Closed walks for free fermions on an infinite decorated chain of five sites per cell

Each site has one fermion mode, and the number of particles is free. H is the sum of h over all shifts of the site numbers by multiples of 5. Enclose the ground-state energy per cell, e₀, for
  (a) h = (−3c₁†c₃ − 3c₁†c₄ − 2c₁†c₅ − c₁†c₆ − c₂†c₅ − 3c₃†c₇ − 3c₄†c₇ + h.c.)
  (b) h = (−2c₁†c₃ − 2c₁†c₄ − 3c₁†c₅ − c₁†c₆ − 2c₂†c₅ − 2c₃†c₇ − 2c₄†c₇ + h.c.)
  (c) h = (−c₁†c₃ − c₁†c₄ − c₁†c₅ − c₁†c₆ − c₂†c₅ − 2c₃†c₇ − 2c₄†c₇ + h.c.)

Bounds, including intermediate ones, are rounded outwards (lower ones down, upper ones up). Percentages come from the rounded numbers as printed.

(a) Let T be the one-particle matrix, with traces per cell. Filling its negative levels gives e₀ = (tr T − S)/2, with S = tr |T|. S is bounded through the traces of powers of T, which are sums over closed walks. Here tr T = 0. Applied to each site's unit vector, T, T² and T³ give the nonzero amplitudes (with × marking repeats)
  site 1: {−3 ×2, −2, −1 ×2}, {1 ×2, 2 ×3, 3 ×4, 18, 24}, {−126 ×2, −50, −47 ×2, −18 ×3, −6 ×2, −3 ×4, −2 ×4, −1 ×2}
  site 2: {−3 ×2, −1}, {2, 18, 19}, {−111 ×2, −36, −23, −18 ×2, −6 ×2, −2 ×2}
  site 3 (and 4, in another order): {−3 ×2}, {3 ×3, 6, 18 ×2}, {−126, −111, −9 ×4, −6 ×4, −3 ×2}
  site 5: {−2, −1}, {2 ×2, 3 ×2, 5, 6 ×2}, {−50, −36, −23, −18, −6 ×4, −4 ×2, −2 ×2}
Their squared norms add up to tr T² = 24 + 19 + 2·18 + 5 = 84, tr T⁴ = 950 + 689 + 2·711 + 123 = 3184 and tr T⁶ = 39768 + 27195 + 2·28683 + 4833 = 129162. By Hölder's inequality, √((tr T²)³/tr T⁴) ≤ S ≤ √(n tr T²) for n sites. That is √(84³/3184) ≤ S ≤ √(5·84), or 13.6437 ≤ S ≤ 20.4940.

By the rows' sums of absolute values, every level has a size x between 0 and 10. Sum over the levels a polynomial that is nonnegative there, and whose only odd power is x:
  (2x − 7)²(10 − x)(x + 17) = −4x⁴ + 827x² − 5103x + 8330, so S ≤ (−4·3184 + 827·84 + 8330·5)/5103 ≤ 19.2793
  (x² − 8x + 10)²(x² + 16x + 74) = x⁶ − 98x⁴ + 3756x² − 10240x + 7400, so S ≤ (129162 − 98·3184 + 3756·84 + 7400·5)/10240 ≤ 16.5659
Finally, e₀ = −S/2.

Hence −8.2830 ≤ e₀ ≤ −6.8218, a gap of 21% of the upper bound's depth below the spectrum's mean (at 0). A grid of wavevectors gives −7.762 (uncertified).

(b) Here tr T = 0. Applied to each site's unit vector, T, T² and T³ give the nonzero amplitudes
  site 1: {−3, −2 ×2, −1 ×2}, {1 ×2, 2 ×4, 3 ×2, 6, 8, 19}, {−69, −54 ×2, −37 ×2, −16, −12 ×2, −8 ×2, −6 ×2, −3 ×2, −2 ×4, −1 ×2}
  site 2: {−2 ×3}, {6, 8, 12}, {−42, −40 ×2, −24, −12 ×2, −8 ×2, −6 ×2}
  site 3 (and 4): {−2 ×2}, {2 ×2, 4, 6, 8 ×2}, {−54, −40, −12 ×2, −6 ×2, −4 ×4, −2 ×2}
  site 5: {−3, −2}, {3 ×2, 4 ×2, 6 ×2, 13}, {−69, −42, −24, −16, −9 ×2, −6 ×4, −3 ×2}
So tr T² = 19 + 12 + 2·8 + 13 = 60, tr T⁴ = 497 + 244 + 2·188 + 291 = 1408 and tr T⁶ = 14111 + 6028 + 2·4948 + 7681 = 37716. By Hölder's inequality, √(60³/1408) ≤ S ≤ √(5·60), or 12.3858 ≤ S ≤ 17.3206.

Now x ≤ 9:
  (x − 3)²(9 − x)(x + 15) = −x⁴ + 162x² − 864x + 1215, so S ≤ (−1408 + 162·60 + 1215·5)/864 ≤ 16.6517
  (x² − 7x + 9)²(x² + 14x + 58) = x⁶ − 71x⁴ + 2203x² − 6174x + 4698, so S ≤ (37716 − 71·1408 + 2203·60 + 4698·5)/6174 ≤ 15.1309
Finally, e₀ = −S/2.

Hence −7.5655 ≤ e₀ ≤ −6.1929, a gap of 22% of the upper bound's depth below the spectrum's mean (at 0). A grid of wavevectors gives −6.982.

(c) Here tr T = 0. Applied to each site's unit vector, T, T² and T³ give the nonzero amplitudes
  site 1: {−1 ×5}, {1 ×9, 4, 5}, {−13 ×2, −9 ×2, −6, −4 ×3, −2 ×2, −1 ×10}
  site 2: {−2 ×2, −1}, {1, 4, 9}, {−22 ×2, −10, −4 ×3, −1 ×4}
  site 3 (and 4): {−2, −1}, {1 ×3, 2, 5 ×2}, {−22, −13, −2, −1 ×9}
  site 5: {−1 ×2}, {1 ×4, 2 ×3}, {−10, −6, −4 ×2, −1 ×8}
So tr T² = 5 + 9 + 2·5 + 2 = 26, tr T⁴ = 50 + 98 + 2·57 + 16 = 278 and tr T⁶ = 602 + 1120 + 2·666 + 176 = 3230. By Hölder's inequality, √(26³/278) ≤ S ≤ √(5·26), or 7.9512 ≤ S ≤ 11.4018.

Now x ≤ 5:
  (x − 2)²(5 − x)(x + 9) = −x⁴ + 57x² − 196x + 180, so S ≤ (−278 + 57·26 + 180·5)/196 = 526/49 ≤ 10.7347
  (x² − 4x + 2)²(x² + 8x + 18) = x⁶ − 26x⁴ + 236x² − 256x + 72, so S ≤ (3230 − 26·278 + 236·26 + 72·5)/256 = 1249/128 ≤ 9.7579
  x(x − 3)²(5 − x)(11x² + 121x + 384) = −11x⁶ + 518x⁴ − 9531x² + 17280x, so S ≥ (11·3230 − 518·278 + 9531·26)/17280 ≥ 8.0631
Finally, e₀ = −S/2.

Hence −4.8790 ≤ e₀ ≤ −4.0315, a gap of 21% of the upper bound's depth below the spectrum's mean (at 0). A grid of wavevectors gives −4.446.